Jaynes–Cummings–Hubbard model on the face-centred cubic lattice at filling 1/2

Each site of the infinite face-centred cubic lattice holds any number of photons a, and one two-level atom with lowering operator σ, so that n = a†a + σ†σ counts excitations. A site has 12 neighbours.
H = −Σ_⟨ij⟩ K_ij + Σ u_i, with K_ij = a_i†a_j + h.c. and u = −60(a†σ + σ†a).
Bound e, the lowest energy per site at mean density ⟨n⟩ = 1/2.

Bounds and percentage ranges are rounded outwards (lower ends down, upper ends up). Gaps and other percentages come from the printed numbers.

Anderson's bound writes H as a sum of overlapping cluster Hamiltonians h, each at least its lowest level. A chemical potential handles the density: replacing u by v = u + 60n shifts e by 30. Each h conserves N = Σ n, so small N can be diagonalized (levels at or near the minimum are rounded down, to certified floors). For the tail of large N, h is bounded by a sum of one-site floors, since ±K_ij ≤ n_i + n_j, and a tangent to the lower polariton, −60√n, gives u ≥ −67/2 − (1800/67)n.
A bond has h = −K₁₂ + (1/12)(v₁ + v₂). On |σ, σ⟩, |a, σ⟩, |a, a⟩, |aσ, 0⟩, |a², 0⟩ (symmetrized) it is [10, −5√2, 0, 0, 0; −5√2, 10, −5√2, −1, 0; 0, −5√2, 10, 0, −2; 0, −1, 0, 10, −5√2; 0, 0, −2, −5√2, 10]. For N = 0…2 the lowest levels are 0, −0.525, −0.448. For whole n the floor is (118/67)n − 67/24 ≥ 1.7n − 67/24 on each end, so h ≥ 1.7N − 67/12, which is at least −0.4834 from N = 3 on. So e ≥ −30 + 6 × (−0.525) ≥ −33.150.

Trial states bound e from above. The best Gutzwiller product of one-site states that was found has probabilities P(0), P(1), … ≈ 0.513, 0.474, 0.013, <0.001, … with |⟨a⟩| = 0.46 and |⟨σ⟩| = 0.38. From its unrounded amplitudes, on-site energy −29.471 and hopping −2.513 give e ≤ −31.984. Products of clusters of 2 sites, holding 1/12 of the bonds, give −31.986. Those of 3 sites, holding 1/6 of the bonds, give −31.989. Those of 4 sites, holding 1/4 of the bonds, give −31.993.

In the table, a cluster's bonds first have equal weights within a class, each with its share of its ends. Then each u, n and bond gets its own weight. The chemical potential is optimized for every entry. Sectors up to the listed N are certified one by one, on symmetric states, which hold the lowest level by Perron–Frobenius. A star is all the bonds at one site. A 4-clique is four mutually bonded sites, and also counts as two triangles on one bond. An asterisk means that the tail's floor is reached, so a higher N could do better. Gaps from the reweighted bounds to −31.993 are relative to T = 2.52, the size of the hopping energy in the cluster product.
clusters | sites | N ≤ | states in the largest sector | e ≥ (equal) | e ≥ (reweighted) | gap | seconds
bonds | 2 | 18 | 37 | −33.150 | −33.150 | 46% | 0.06
pairs of adjacent bonds | 3 | 5 | 56 | −32.554 | −32.553 | 22% | 0.2
triangles | 3 | 5 | 22 | −32.506 | −32.506 | 20% | 0.03
4-cliques | 4 | 6 | 48 | −32.492 | −32.492 | 20% | 0.08
two triangles on one bond | 4, 4, 4 | 8 | 421 | −32.498 | −32.493 | 20% | 1
stars | 13 | 22 | 249422 | −36.915* | −32.182* | 7.5% | 130

For the stars, leaving the weights of n or of u unoptimized gives −35.129 or −33.990. With all weights free, also making equivalent sites agree on every P(n) up to n = 4 gives −32.171. Thus −32.171 ≤ e ≤ −31.993, and the Gutzwiller bound is too high by 0.35% to 7.5% of T.

With the hopping scaled by s, using reweighted 4-cliques:
s | e ≥ | Gutzwiller e ≤
1/4 | −30.535 | −30.402
1/2 | −31.133 | −30.863
3/4 | −31.787 | −31.389
5/4 | −33.241 | −32.645
3/2 | −34.030 | −33.367
2 | −35.712 | −34.971
As e is concave in s, the true hopping energy at s = 1 is at least (−35.712 + 31.993)/1 = −3.719 and at most (−31.993 + 30.535)/0.75 = −1.944.